How strongly can an electron–hole liquid bind?

Electrons of charge −1 and principal masses 1, 1 and 5 neutralize holes of charge 1 and principal masses 1, 1 and 3, in three dimensions, with Coulomb forces, in Hartree units. Both are fermions, whose numbers of flavours (spins and valleys, electrons first) are (1, 1), (1, 2), (4, 8), (8, 4) or (12, 2). We bound e, the least energy per hole over all numbers of particles.

The ratios of lower to upper bounds come from the printed numbers, and are rounded up.

Freeze one species, and let the other, with ν flavours and density ρ, move among them. By the Lieb–Thirring inequality its kinetic energy is at least K∫ρ^(5/3), with K = 0.3(6π²/(1.456ν))^(2/3)/m, where the geometric mean mass m is 1.71 for electrons and 1.443 for holes. Each step is rounded to the safe side.

Baxter's inequality bounds the whole Coulomb energy by −pΣ1/Dᵢ, Dᵢ being a moving particle's distance to the nearest frozen one, and p = 3. Add and subtract μ for each moving particle. Minimizing over ρ, the well (p/r − μ)₊ around each frozen particle costs at most w/√μ, with w = (π²/2)(0.6/K)^(3/2)p³. So e ≥ −μ − w/√μ.

Flavours | (1, 1) | (1, 2) | (4, 8) | (8, 4) | (12, 2)
electrons move: K | 2.074 | 2.074 | 0.8234 | 0.5187 | 0.3958
w | 20.74 | 20.74 | 82.88 | 165.8 | 248.7
best μ | 4.76 | 4.76 | 12.0 | 19.0 | 24.9
e ≥ | −14.3 | −14.3 | −36.0 | −57.1 | −74.8
holes move: K | 2.458 | 1.548 | 0.6146 | 0.9757 | 1.548
w | 16.07 | 32.16 | 128.6 | 64.26 | 32.16
best μ | 4.01 | 6.37 | 16.0 | 10.1 | 6.37
e ≥ | −12.1 | −19.2 | −48.2 | −30.4 | −19.2

Thomas–Fermi theory keeps the screening. By Teller's theorem its molecules lie above their separate atoms. For an atom of charge z, any screened potential zχ(br)/r with χ(0) = 1 gives E ≥ −1.6π(0.6/K)^(3/2)z^(5/2)I/√b − z²bJ/2, with I = ∫χ^(5/2)dy/√y and J = ∫χ′²dy. The best b turns that into −cz^(7/3)/K.

χ(y) | I, a Beta function | J | c ≤
(1 − y)⁵, cut at 1 | B(1/2, 27/2) = 0.4869 | 25/9 | 2.298
(1 − y)⁶, cut at 1 | B(1/2, 16) = 0.4466 | 36/11 | 2.291
(1 + y)^(−5/2) | B(1/2, 23/4) = 0.7554 | 25/24 | 2.221
(1 + y)^(−4) | B(1/2, 19/2) = 0.5827 | 16/9 | 2.232

By the Lieb–Oxford inequality, exchange and correlation gain at most 1.64∫ρ^(4/3). A share x of the kinetic energy caps that at 1.64²/(4xK) for each moving particle. So e ≥ −a/(1 − x) − s/x, which at best is −(√a + √s)², with the atoms' a = 2.221/K and s = 0.6724/K. Finally, split H = (T₁ + θV) + (T₂ + (1 − θ)V) to use both kinetic energies. Bounds −A and −B go with the coupling's square, so e ≥ −θ²A − (1 − θ)²B, or −AB/(A + B) at best.

Flavours | (1, 1) | (1, 2) | (4, 8) | (8, 4) | (12, 2)
electrons move: a | 1.071 | 1.071 | 2.698 | 4.282 | 5.612
s | 0.3243 | 0.3243 | 0.8167 | 1.297 | 1.699
e ≥ | −2.58 | −2.58 | −6.49 | −10.3 | −13.5
holes move: a | 0.9036 | 1.435 | 3.614 | 2.277 | 1.435
s | 0.2736 | 0.4344 | 1.095 | 0.6892 | 0.4344
e ≥ | −2.18 | −3.45 | −8.69 | −5.48 | −3.45
electrons' θ, by Teller | 0.46 | 0.57 | 0.57 | 0.35 | 0.20
e ≥, both, by Baxter | −6.56 | −8.20 | −20.7 | −19.9 | −15.3
e ≥, both, by Teller | −1.19 | −1.48 | −3.72 | −3.58 | −2.75

From above, distant excitons with a spherical 1s orbital and the direction-averaged reduced mass 45/68 give e ≤ −0.3308. Fermi seas at hole density n give tn^(2/3) − un^(1/3), or −u²/(4t) at best.

Flavours | (1, 1) | (1, 2) | (4, 8) | (8, 4) | (12, 2)
t, kinetic | 5.826 | 4.657 | 1.848 | 1.921 | 2.500
u, exchange | 1.787 | 1.600 | 1.008 | 1.011 | 1.104
e ≤, seas | −0.137 | −0.137 | −0.137 | −0.133 | −0.121
best lower/best upper | 3.60 | 4.48 | 11.3 | 10.9 | 8.32

So the matter is stable, and its binding is known to within a factor that runs from 3.60 to 11.3.